Temple and Schur bounds for Fe₄ as a three-armed star

All 4 sites are Fe³⁺ (s = 5/2). H = Σ J Sᵢ·Sⱼ over 3 bonds (model values, cm⁻¹):
J = 12 on 1–2
J = 10 on 1–4
J = 9 on 1–3
Bound E(S), the lowest energy of total spin S, and find the ground state's spin.

Bounds are rounded outwards (lower ones down, upper ones up), and the squared elements w and the terms of Schur's sum are rounded up. Errors and differences come from the printed numbers.

With S(…) summing spins, H is H₀ = 10 S₁·S(2,3,4) plus V = 2 S₁·S₂ − S₁·S₃. If S(2,4) and S(2,3,4) have spins a and b, H₀ has Kambe's levels ε = −5 b(b+1) + 5 S(S+1) − 43.75. Piece by piece,
  2 S₁·S₂ ≥ −2×(5/2)×(5/2 + 1) = −17.5
  −S₁·S₃ ≥ −(5/2)×(5/2) = −6.25
So V ≥ −17.5 − 6.25 = −23.75.

By Weyl, a sector's nth level is at least its nth ε − 23.75; ρ is this bound for n = 2. Its first Kambe state has ⟨H⟩ = η ≥ E, where each bond of V adds J × projection factors × the dot product of the groups it joins. V's squared elements w to other states follow from 6j symbols, and only nonzero ones are listed. Temple gives E ≥ η − Σw/(ρ − η) if η < ρ. The Schur complement gives E ≥ L if L < ρ and Σ w/(ε − 23.75 − L) ≤ η − L.

S = 5, 21 multiplets: (a, b) = (5, 15/2) at ε = −212.5, (4, 13/2) at −137.5, (5, 13/2) at −137.5, (3, 11/2) at −72.5, …
  η = −212.5 + 2×(1/3)×(−85/4) − 1×(1/3)×(−85/4) = −2635/12, between −219.58334 and −219.58333, and ρ = −161.25.
  To (4, 13/2) at −137.5: w = 2²×50/21 < 9.5239
  To (5, 13/2) at −137.5: w = (2 + 2×1)²×50/63 < 12.699
  Temple: E ≥ −219.58334 − 22.2229/58.33333 ≥ −219.965.
  Schur: L = −219.962 works, as 9.5239/58.712 + 12.699/58.712 ≤ 0.16222 + 0.2163 = 0.37852 ≤ 0.37866.

S = 4, 24 multiplets: (a, b) = (4, 13/2) at ε = −187.5, (5, 13/2) at −187.5, (3, 11/2) at −122.5, (4, 11/2) at −122.5, …
  η = −187.5 + 2×(4/13)×(−75/4) − 1×(5/13)×(−75/4) = −9975/52, between −191.827 and −191.8269. The lowest ε is degenerate, so Weyl's E ≥ −211.25 stands.

Diagonalization certifies −219.86727 ≤ E(5) ≤ −219.86726. Errors from that upper end, relative to η − E ≈ −219.58333 + 219.86726 = 0.28393, with Schur and Ritz keeping the lowest Kambe states exactly:
  Weyl: ≥ −236.25 (5770%)
  Temple: ≥ −219.965 (34%)
  1 state: ≥ −219.962 (33%), ≤ −219.58333 (100%)
  3 states: ≥ −219.86759 (0.12%), ≤ −219.8654 (0.66%)
  6 states: ≥ −219.86727 (<0.01%), ≤ −219.86726 (<0.01%)
Second-order perturbation theory, −219.58333 − 9.5239/75 − 12.699/75 ≈ −219.880, is too low by 4.5% of η − E.

For other spins Weyl gives E(3) ≥ −186.25 from (3, 11/2), E(6) ≥ −176.25 from (5, 15/2), E(2) ≥ −161.25 from (2, 9/2), and no less for the rest. So S = 5 is lowest, by between −211.25 + 219.86726 = 8.61726 and −191.8269 + 219.86727 = 28.04037 cm⁻¹.